Rabi-coupled bosons on the breathing pyrochlore lattice at filling 1

Each site of the infinite breathing pyrochlore lattice (up and down tetrahedra share corners) holds any number of bosons a and b, with n = n_a + n_b. A site has 3 up bonds and 3 down bonds.
H = −Σ_up K_ij − 2 Σ_down K_ij + Σ u_i, with K_ij = a_i†a_j + b_i†b_j + h.c. and u = 4n_a(n_a − 1) + 4n_b(n_b − 1) + 24n_a n_b − (3/2)(a†b + b†a).
Bound e, the lowest energy per site at mean density ⟨n⟩ = 1.

Bounds and percentage ranges are rounded outwards (lower ends down, upper ends up). Gaps and other percentages come from the printed numbers.

Anderson's bound writes H as a sum of overlapping cluster Hamiltonians h, each at least its lowest level. A chemical potential handles the density: replacing u by v = u + n shifts e by 1. Each h conserves N = Σ n, so small N can be diagonalized (levels at or near the minimum are rounded down, to certified floors). For the tail of large N, h is bounded by a sum of one-site floors, since ±K_ij ≤ n_i + n_j, and minimizing over the composition, with a†b + b†a ≤ n, gives u ≥ 4n² − (11/2)n.
An up bond has h = −K₁₂ + (1/9)(v₁ + v₂). On |b, b⟩, |a, b⟩, |a, a⟩, |b², 0⟩, |ab, 0⟩, |a², 0⟩ (symmetrized) it is [2/9, −(1/6)√2, 0, −2, 0, 0; −(1/6)√2, 2/9, −(1/6)√2, 0, −2, 0; 0, −(1/6)√2, 2/9, 0, 0, −2; −2, 0, 0, 10/9, −(1/6)√2, 0; 0, −2, 0, −(1/6)√2, 26/9, −(1/6)√2; 0, 0, −2, 0, −(1/6)√2, 10/9]. For N = 0…5 the lowest levels are 0, −1.056, −1.5385, −1.533, −1.148, −0.347. For whole n the floor is (4/9)n² − 1.5n ≥ n − 3.5 on each end, so h ≥ N − 7, which is at least −1 from N = 6 on.
A down bond has 2 times the h of an up bond.
So e ≥ −1 + 3/2 × (−1.5385) + 3/2 × (−3.077) ≥ −7.924.

Trial states bound e from above. The best Gutzwiller product of one-site states that was found has probabilities P(0), P(1), … ≈ 0.260, 0.511, 0.199, 0.028, 0.002, <0.001, … with |⟨a⟩| = 0.21 and |⟨b⟩| = 0.93. From its unrounded amplitudes, on-site energy 1.9154 and hopping −8.1952 give e ≤ −6.279. Products of clusters of 2 sites, holding 1/3 of the down bonds, give −6.302.

In the table, a cluster's bonds first have equal weights within a class, each with its share of its ends. Then each u, n and bond gets its own weight. The chemical potential is optimized for every entry. Sectors up to the listed N are certified one by one, on symmetric states, which hold the lowest level by Perron–Frobenius. A 4-clique is four mutually bonded sites. Gaps from the reweighted bounds to −6.302 are relative to T = 8.19, the size of the hopping energy in the cluster product.
clusters | sites | N ≤ | states in the largest sector | e ≥ (equal) | e ≥ (reweighted) | gap | seconds
bonds | 2, 2 | 18 | 670 | −7.924 | −7.924 | 20% | 0.6
pairs of adjacent bonds of one class | 3, 3 | 10 | 1547 | −7.312 | −7.287 | 12% | 0.6
triangles | 3, 3 | 10 | 546 | −7.276 | −7.276 | 12% | 0.4
4-cliques | 4, 4 | 12 | 2661 | −6.982 | −6.982 | 8.3% | 0.8

For the 4-cliques, leaving the weights of n or of u unoptimized gives −6.982 or −6.982. With all weights free, also making equivalent sites agree on every P(n) up to n = 4 adds nothing visible. Thus −6.982 ≤ e ≤ −6.302, and the Gutzwiller bound is too high by 0.28% to 8.6% of T.

With the hopping scaled by s, using reweighted 4-cliques:
s | e ≥ | Gutzwiller e ≤
1/4 | −1.863 | −1.507
1/2 | −3.139 | −2.514
3/4 | −4.959 | −4.286
5/4 | −9.092 | −8.362
3/2 | −11.246 | −10.492
2 | −15.623 | −14.829
As e is concave in s, the true hopping energy at s = 1 is at least (−15.623 + 6.302)/1 = −9.321 and at most (−6.302 + 3.139)/0.5 = −6.326.